The best shape of cluster for the ionic t–V model on the square lattice with flux π at n = 1/2

Spinless fermions move on an infinite two-dimensional lattice with sites A, B, C and D in each cell. Each cell's bonds, with the far end's cell offset in brackets, are A–B, A–C, C–D, B–A(1,0), D–C(1,0), C–A(0,1), with t = 1; B–D, D–B(0,1), with t = −1. Each site has four bonds.

  H = Σ_bonds [−t T_ij + V q_i q_j] + Σ_sites ε q_i,

with T_ij = c†_i c_j + h.c. and q_i = n_i − ½. Here V = 4; ε = 0.25 on A and D; ε = −0.25 on B and C. There are n = 1/2 fermions per site, or 2 per cell, and e is the ground-state energy per site.

Which of these clusters of seven sites gives the highest lower bound on e? Sites are named by position, so B10 is site B of cell (1,0).
  (a) A01 C01 D01 C10 A11 B11 C11
  (b) A01 B01 A10 C10 A11 B11 C11
  (c) B00 D00 B01 A10 B10 D10 A11
  (d) A00 B00 C00 D00 A01 C01 D01
  (e) B00 C00 D00 A01 B01 D01 A11
  (f) A00 B00 C00 D00 A01 B01 A10
  (g) A00 B00 C00 D00 B01 C10 A11
  (h) A00 B00 C00 D00 A01 B01 C10
  (i) B00 D00 B01 A10 C10 D10 A11

Bounds are rounded outwards (lower ones down, upper ones up). Gaps come from the printed numbers.

Averaging a ground state over the lattice's symmetries keeps its energy and gives equivalent terms equal means. The equivalent sites are A ~ D and B ~ C. Symmetries may change signs of c, so within a type a hopping on a bond of opposite t counts with a minus sign. So if a cluster operator h has the same total coefficient, for each type of term, as one cell of H − μ Σ q_i, then 4e = ⟨h⟩, which is at least the lowest level λ of h over all sectors of particle number. Each bound has its own best μ, and a cluster's means refer to a mixture of the lowest states of h with the right density. A cell has eight bonds, so with the sites numbered as listed, equal weights are:
cluster | bonds | shape | weight of a bond | of a site (A, B)
(a) | 12 23 37 45 56 57 | tree | 4/3 | 2/3, 1/2
(b) | 12 25 34 45 56 57 | tree | 4/3 | 2/3, 1/2
(c) | 12 14 23 37 45 56 | path | 4/3 | 1/2, 2/3
(d) | 12 13 24 34 35 56 67 | 4-ring, three dangling sites | 8/7 | 1/2, 2/3
(e) | 13 23 24 35 45 56 57 | 4-ring, three dangling sites | 8/7 | 1/2, 2/3
(f) | 12 13 24 27 34 35 46 56 | two 4-rings, one dangling site | 1 | 1/2, 2/3
(g) | 12 13 24 34 45 46 57 67 | two 4-rings | 1 | 2/3, 1/2
(h) | 12 13 24 34 35 46 47 56 | two 4-rings, one dangling site | 1 | 2/3, 1/2
(i) | 12 14 23 25 37 45 56 57 | two 4-rings, one dangling site | 1 | 1/2, 2/3

Upper bounds come from trial states. Uncorrelated sites, filled at random so as to minimize just the on-site terms, have energy −2.125. A Hartree–Fock state with about equal densities on equivalent sites gives e ≤ −2.2834. Separate strips holding 11/12 of the bonds, in matrix-product states of bond dimension 50, give e ≤ −2.2650. A gap is the distance from a lower bound to −2.2834, relative to the energy −2.125 + 2.2834 = 0.1584 gained over the uncorrelated sites.

Each bound is at its best μ. N lists the particle numbers in one optimal mixture, with uncertified probabilities.
cluster | equal weights | optimized weights | gap | N | seconds
(a) | −2.5655 | −2.4280 | 91% | 2 (0.018), 3 (0.184), 4 (0.785), 5 (0.013) | 0.1
(b) | −2.5400 | −2.3212 | 24% | 2 (0.04), 3 (0.09), 4 (0.84), 5 (0.03) | <0.1
(c) | −2.6287 | −2.5749 | 184% | 3 (0.84), 4 (0.16) | 0.1
(d) | −2.5323 | −2.4134 | 82% | 2 (0.01), 3 (0.83), 4 (0.14), 5 (0.02) | 0.2
(e) | −2.4267 | −2.3087 | 16% | 2 (0.02), 3 (0.89), 4 (0.06), 5 (0.03) | 0.2
(f) | −2.4303 | −2.3764 | 59% | 3 (0.9188), 4 (0.0807), others (0.0005) | 0.1
(g) | −2.4332 | −2.3177 | 22% | 1 (0.02), 3 (0.08), 4 (0.89), 6 (0.01) | 0.2
(h) | −2.4163 | −2.3065 | 15% | 2 (0.03), 3 (0.05), 4 (0.90), 5 (0.02) | 0.2
(i) | −2.4163 | −2.3065 | 15% | 2 (0.02), 3 (0.90), 4 (0.05), 5 (0.03) | 0.2

Clusters (h) and (i) tie for best either way. Reweighting helps (b) most, by 0.2188.

The weights of (c), at μ = 1.04, round to
  h = 2.01 T_12 − 2 T_14 + 1.44 T_23 − 0.55 T_37 − 1.45 T_45 + 0.55 T_56 + 7.98 q_1 q_2 + 7.99 q_1 q_4 + 5.51 q_2 q_3 + 2.51 q_3 q_7 + 5.5 q_4 q_5 + 2.51 q_5 q_6 + 0.13 q_2 + 0.13 q_4 − 0.92 q_6 − 0.92 q_7 − 1.32 q_1 − 0.63 q_3 − 0.63 q_5.
With 0, 1, 2, … fermions the lowest levels are about 10.08, −1.11, −6.55, −10.299, −10.299, −9.81, −3.86, 5.92. The proved minimum gives e ≥ −10.2995/4 ≥ −2.5749.

For (h), at μ = −3.6, h is the sum over rows of the coefficient times the average of the operators.
operators | equal share | mean at equal shares (uncertified) | optimized coefficient, rounded
T_ij, total −8:
  T_12, T_56 | 1/4 | 0.42 | −0.5
  T_13, T_35 | 1/4 | 0.30 | −0.79
  −T_24, −T_46 | 1/4 | 0.24 | −3.25
  T_34 | 1/8 | 0.23 | −1.51
  T_47 | 1/8 | 0.28 | −1.95
q_i q_j, total 32:
  q_1 q_2, q_5 q_6 | 1/4 | −0.23 | −3.96
  q_1 q_3, q_3 q_5 | 1/4 | −0.21 | 4.53
  q_2 q_4, q_4 q_6 | 1/4 | −0.21 | 13.78
  q_3 q_4 | 1/8 | −0.21 | 14.25
  q_4 q_7 | 1/8 | −0.20 | 3.4
q_i on A and D, total 7.7:
  q_1, q_5 | 2/3 | −0.40 | −0.17
  q_4 | 1/3 | −0.40 | 7.87
q_i on B and C, total 6.7:
  q_2, q_6 | 1/2 | 0.41 | 3.15
  q_3 | 1/4 | 0.41 | 2.07
  q_7 | 1/4 | 0.39 | 1.48
The levels are about 0.80, −8.97, −9.230, −9.227, −9.226, −9.225, −9.01, 15.20. The proved minimum gives e ≥ −9.2305/4 ≥ −2.3077. A separate certificate, not shown, has less rounded coefficients, and its own minimum over all particle numbers gives −2.3065. Equal weights let ⟨T_12⟩ exceed ⟨T_34⟩ by 0.19, and the optimum brings both to about 0.20.

The gap 0.0231 of (h) splits among the terms of H by the difference of their uncertified means (each T as on the first bond of its type):
term | coefficient per site | mean in the bound | in the best trial state | part of the gap
T_ij | −2 | 0.19640 | 0.15715 | 0.0785
q_i q_j | 8 | −0.22619 | −0.23132 | −0.0410
q_i on A and D | 0.125 | −0.41671 | −0.47449 | −0.0072
q_i on B and C | −0.125 | 0.41671 | 0.47449 | −0.0072

Two shapes can share H, each adding its own λ. Pairing (h) with (a), (b), (c), (d), (e), (f), (g) or (i) gains nothing at this precision.

Result: −2.3065 ≤ e ≤ −2.2834, a gap of 15%. The lower bound comes from the separate certificate for cluster (h).

With V tripled, the optimized bounds become (a) −6.2187, (b) −6.1862, (c) −6.2872, (d) −6.2161, (e) −6.1833, (f) −6.2075, (g) −6.1860, (h) −6.1831 and (i) −6.1831, so the lead is unchanged.